Gap of an XYZ ferromagnet at its factorizing field on the centred square lattice

Spins ½ sit on the centred square lattice (each corner site has 4 axial bonds and 4 diagonal bonds; each centre site has 4 diagonal bonds). H sums a term h over the bonds: P + 2Q, where P projects on 2|↑↑⟩ − 3|↓↓⟩ and Q on the singlet. Bound the least nonzero level Δ in the limit of large tori.

All bounds are rounded outwards (lower ones down, upper ones up). The percentage width comes from the printed bounds.

In Pauli matrices, h = 3/4 − (19/26)XX′ − (7/26)YY′ − (1/4)ZZ′ − (5/52)(Z + Z′). The two uniform products of |↑⟩ ± (√6/3)|↓⟩ have zero energy, and overlap by 1/5 per site.

Upper bounds. Call one ground state's spin 0 and the orthogonal spin 1. Then h gives 01 the energy 19/13 and 11 the energy 1/13, with amplitude −7/13 for 01 ↔ 10 and −√6/13 for 01 ↔ 11. Waves of a few flips become orthogonal to both ground states on large tori. One flip spread evenly over all sites costs 6 × 12/13 = 72/13. The normalized uniform waves of one flip on corner sites, one flip on centre sites, two on axial bonds and two on diagonal bonds have the matrix [[124/13,−28/13,−4√3/13,−2√6/13], [−28/13,76/13,0,−2√6/13], [−4√3/13,0,267/13,−14√2/13], [−2√6/13,−2√6/13,−14√2/13,177/13]], whose lowest level gives Δ ≤ 4.821. The best one-flip Bloch wave found gives Δ ≤ 4.856. Bloch waves of all configurations within 1, 2 moves of one flip (8, 50 per cell, 0.04 s) give 4.821, 4.818, and 99.5% of the best one's weight is on single flips. Allowing up to 4 moves gains nothing in the first 4 digits.

Lower bounds come from H² ≥ γH. In H², products of disjoint bonds are ≥ 0, and adjacent ones obey {h,h′} ≥ −c(h + h′), with c set by the worse parity sector of three spins:
on ↓↑↑, ↑↓↑, ↑↑↓, ↓↓↓: h + h′ = [[17,−13,0,−6], [−13,26,−13,0], [0,−13,17,−6], [−6,0,−6,18]]/13, {h,h′} = [[104,−221,205,−132], [−221,338,−221,156], [205,−221,104,−132], [−132,156,−132,162]]/169, c = 101/221
Also h ≤ h² ≤ 2h. So the weakest bonds, the axial ones, are left with γ = 1 − 14 × 101/221 ≈ −5.4, which proves nothing.

Knabe's argument squares the star of bonds at each site, which counts each adjacent pair once and each h² twice. The star of 8 at corner sites has gap ≥ 1.228 and the star of 4 at centre sites has gap ≥ 1.139 (a root of 169x⁴ − 2470x³ + 11990x² − 21680x + 12504). Then the weakest bonds, the diagonal ones, are left with γ = 1.228 + 1.139 − 2, and Δ ≥ 0.367.
The triangles of bonds have gap 21/13. Square each instead, correct the count of h², and pay c for the adjacent pairs left over. Then the weakest bonds, the axial ones, are left with γ = 2 × 21/13 − 2 − 10 × 101/221 ≈ −3.3, which proves nothing.

A semidefinite program instead splits H² − γH, sharing out its nearby products and each P and Q among clusters so that every cluster's operator is ≥ 0:
clusters added | shapes so far | unknown weights | Δ ≥ | seconds
three connected sites | 7 | 18 | 0.805 | 0.06
a site with its neighbours and all their mutual bonds | 9 | 54 | 4.777 | 5
loops of 3 and 4 sites | 10 | 58 | 4.777 | 5
all connected sets of 4 | 31 | 245 | 4.777 | 6
all connected sets of 5 | 123 | 1630 | 4.795 | 14
two loops with a common bond, up to 7 sites | 124 | 1644 | 4.798 | 14
Without the products of disjoint bonds, the last row would give 2.97.

So 4.798 ≤ Δ ≤ 4.818, a width of 0.42% of the upper bound.